7 repelling beads joined by 11 springs

Classical beads a to g move in three dimensions. Each of the springs ab, ae, bc, bd, be, bf, cd, de, df, ef, fg has the energy r²/2, and each of the 21 pairs of beads adds 1/r², r being their distance. Springs can cross. Enclose the lowest energy E₀.

Bounds are rounded outwards (lower ones down, upper ones up), the best c down, and energies in other dimensions up. Gaps come from the printed bounds.

For any w > 0, 1/r² ≥ m(w) − wr²/2 with m = √(2w), and equality at w = 2/r⁴. Giving each pair a weight w leaves Σ m(w) plus a quadratic form in the positions, with the matrix Ω = L − L(w), where L is the springs' graph Laplacian and L(w) that of the weights. So Ω ⪰ 0 proves E₀ ≥ Σ m(w).

Equal weights. The degrees are 2, 5, 2, 4, 4, 4, 1, and det(λ − L) = λ(λ² − 7λ + 9)(λ⁴ − 15λ³ + 76λ² − 145λ + 77). Its lowest nonzero root, 0.8493, must cover the eigenvalue 7w of L(w), so w = 0.1213 (rounded down) and E₀ ≥ 10.34.

Paths. There are 11, 8, 2 pairs at graph distances D = 1, 2, 3. Try w = c/D⁴. By Cauchy–Schwarz a pair's r² is at most D times the sum of r² along a shortest path, so it loads each spring there by c/D³, shared equally among such paths. The loads, divided by c, are
fg: 1 + 3/8 + 2/27 = 1.4491
bf: 1 + 2/8 + 1/27 = 1.287
ab bc: 1 + 2/8 + (1/2)/27 = 1.2685
df ef: 1 + (3/2)/8 + (1/2)/27 = 1.206
ae cd: 1 + 1/8 + (1/2)/27 = 1.1435
de: 1 + 1/8 = 1.125
bd be: 1 + (1/2)/8 = 1.0625
Loads up to 1 keep Ω ⪰ 0, so c ≈ 0.6901. The unrounded c gives m ≈ 1.1748, 0.2937, 0.1305 and E₀ ≥ 15.53. Testing Ω directly allows c = 0.7691, for 16.39.

Free weights. E is convex in the Gram matrix of the beads, so its minimum in 6 dimensions is easy to find, and its unrounded distances give the best w, here rounded down.
pairs | D | r | w | m
ab bc | 1 | 1.297 | 0.706 | 1.18828
ae cd | 1 | 1.251 | 0.815 | 1.27671
bd be | 1 | 1.154 | 1.12 | 1.49666
bf | 1 | 1.340 | 0.62 | 1.11355
de | 1 | 1.268 | 0.774 | 1.24419
df ef | 1 | 1.245 | 0.832 | 1.28996
fg | 1 | 1.328 | 0.643 | 1.13402
ac | 2 | 2.384 | 0.0619 | 0.35185
ad ce | 2 | 2.142 | 0.095 | 0.43589
af cf | 2 | 2.148 | 0.0939 | 0.43336
bg | 2 | 2.603 | 0.0435 | 0.29496
dg eg | 2 | 2.446 | 0.0558 | 0.33407
ag cg | 3 | 3.307 | 0.0167 | 0.18276
Ω has the diagonal 0.212, 0.685, 0.212, 0.308, 0.308, 0.885, 0.169, and exact elimination finds only the positive pivots 0.212, 0.276, 0.04, 0.02, 0.02, 0.003. So E₀ ≥ 17.413. Weights of 14 digits (0.02 s) give 17.427283, and with the best of 150 descents in 3D,
17.427283 ≤ E₀ ≤ 17.427284.

Relative to the upper bound, the gap is 41% with equal weights, 11% with paths, 6.0% with the best c and under 0.0001% with free weights. The relaxed optimum spans 3 dimensions (numerically), with Σx² = 7.26, 3.65, 0.828 along its principal axes. The best energies found in 1D (24.9803) and in 2D (17.7026) obey the same bound.